A strict-correlation bound on the ground state of four electrons hopping on 7 sites of a square lattice

A finite lattice model has four spin-polarized electrons, at most one per site. The sites are A (1,0), B (0,1), C (1,1), D (2,1), E (3,1), F (1,2), G (2,2):

    A
  B C D E
    F G

The Coulomb pair energy 100/r is rounded to w = 100, 71, 50, 45, 33 at squared distances r² = 1, 2, 4, 5, 9. An attraction −w to B (−140 on the site itself) gives the rounded site energies v = A −71, B −140, C −100, D −50, E −33, F −71, G −45. With n_i counting the particles on site i, the Hamiltonian is Ĥ = T + Σ v_i n_i + W, where W is the total repulsion and T hops with amplitude −t = −30 along the bonds AC, BC, CD, CF, DE, DG, FG. E₀ is its lowest eigenvalue.

Bounds are rounded outwards (lower ones down, upper ones up). Gaps come from the printed numbers.

The pair energies are
   B   C   D   E   F   G
A 71 100  71  45  50  45
B    100  50  33  71  45
C        100  50 100  71
D            100  71 100
E                 45  71
F                    100

Upper bounds. Without hopping, the best configuration (list of occupied sites) is ABEF, with repulsion 71 + 45 + 50 + 33 + 71 + 45 = 315 and site energy −315, so E₀ ≤ 0. A trial vector from diagonalizing 35 states gives E₀ ≤ −65.47, with ⟨n⟩ = A 0.85, B 0.97, C 0.23, D 0.19, E 0.83, F 0.59, G 0.34. Gaps are relative to the 65.47 that hopping gains.

Lower bounds. For any potential u, Ĥ = (T + Σ (v_i + u_i) n_i) + (W − Σ u_i n_i). The first part describes free fermions, and is at least the sum of its lowest filled levels, which are rounded down here. The second is classical, and is at least its minimum over the 35 configurations.
1. Take u = 0. The filled levels sum to −165.58 − 122.15 − 85.16 − 72.02 = −444.91. The classical minimum is 310, at ABEG. So E₀ ≥ −134.91 (gap 106%).
2. Take u = −v, which leaves bare hopping. The filled levels sum to −71.29 − 30.00 − 17.86 + 0.00 = −119.15. The classical minimum is 315 − 315 = 0, at ABEF. So E₀ ≥ −119.15 (gap 82%).
3. Take the mean field of the trial occupations, Σ_{j≠i} w_ij ⟨n_j⟩, rounded and shifted: u = (37, 26, 175, 140, 0, 68, 84). The filled levels sum to −119.29 − 45.90 − 39.49 − 23.78 = −228.46. The classical minimum is 466 − 425 = 41, at BCDG. So E₀ ≥ −187.46 (gap 186%).
4. Maximize over u, which is Kohn–Sham theory with the strictly correlated functional, and round: u = (56, 44, 116, 69, 0, 32, 27). The filled levels sum to −106.61 − 74.37 − 45.51 − 28.44 = −254.93. The classical minimum is 399 − 216 = 183, at ABCE (tied with ABDF, ABEF, ABEG, ACEG and BCEG). So E₀ ≥ −71.93 (gap 9.9%).

Before u is rounded, mixtures of the free ground states and of the classical minima share one density, A 0.73, B 0.97, C 0.30, D 0.23, E 0.77, F 0.62, G 0.38 (uncertified). The determinant of the filled levels is itself a trial state, with energy at most −61.1. The gap of 6.46 has two sources: the trial vector lies 2.13 above step 4's sum of levels and 4.33 above its classical minimum. Eight of the vector's likeliest configurations are
configuration | repulsion W | Σu | W − Σu above its minimum | probability
ABEF | 71 + 45 + 50 + 33 + 71 + 45 = 315 | 132 | 0 | 0.388
ABEG | 71 + 45 + 45 + 33 + 45 + 71 = 310 | 127 | 0 | 0.210
ABDF | 71 + 71 + 50 + 50 + 71 + 71 = 384 | 201 | 0 | 0.092
BCEF | 100 + 33 + 71 + 50 + 100 + 45 = 399 | 192 | 24 | 0.063
BCEG | 100 + 33 + 45 + 50 + 71 + 71 = 370 | 187 | 0 | 0.059
ABCE | 71 + 100 + 45 + 100 + 33 + 50 = 399 | 216 | 0 | 0.046
ABDG | 71 + 71 + 45 + 50 + 45 + 100 = 382 | 196 | 3 | 0.037
ABDE | 71 + 71 + 45 + 50 + 33 + 100 = 370 | 169 | 18 | 0.026

Changing the hopping, with u optimized anew and each gap relative to that hopping's gain:
t | E₀ ≥, with u = 0 | E₀ ≥, best u | E₀ ≤ | gap
2 | −72.3 | −0.508 | −0.445 | 14%
5 | −73.5 | −3.109 | −2.730 | 14%
20 | −100.5 | −38.74 | −34.62 | 12%
30 | −135.0 | −71.93 | −65.47 | 9.9%
50 | −208.9 | −144.49 | −135.04 | 7.0%
200 | −796.0 | −728.33 | −713.75 | 2.0%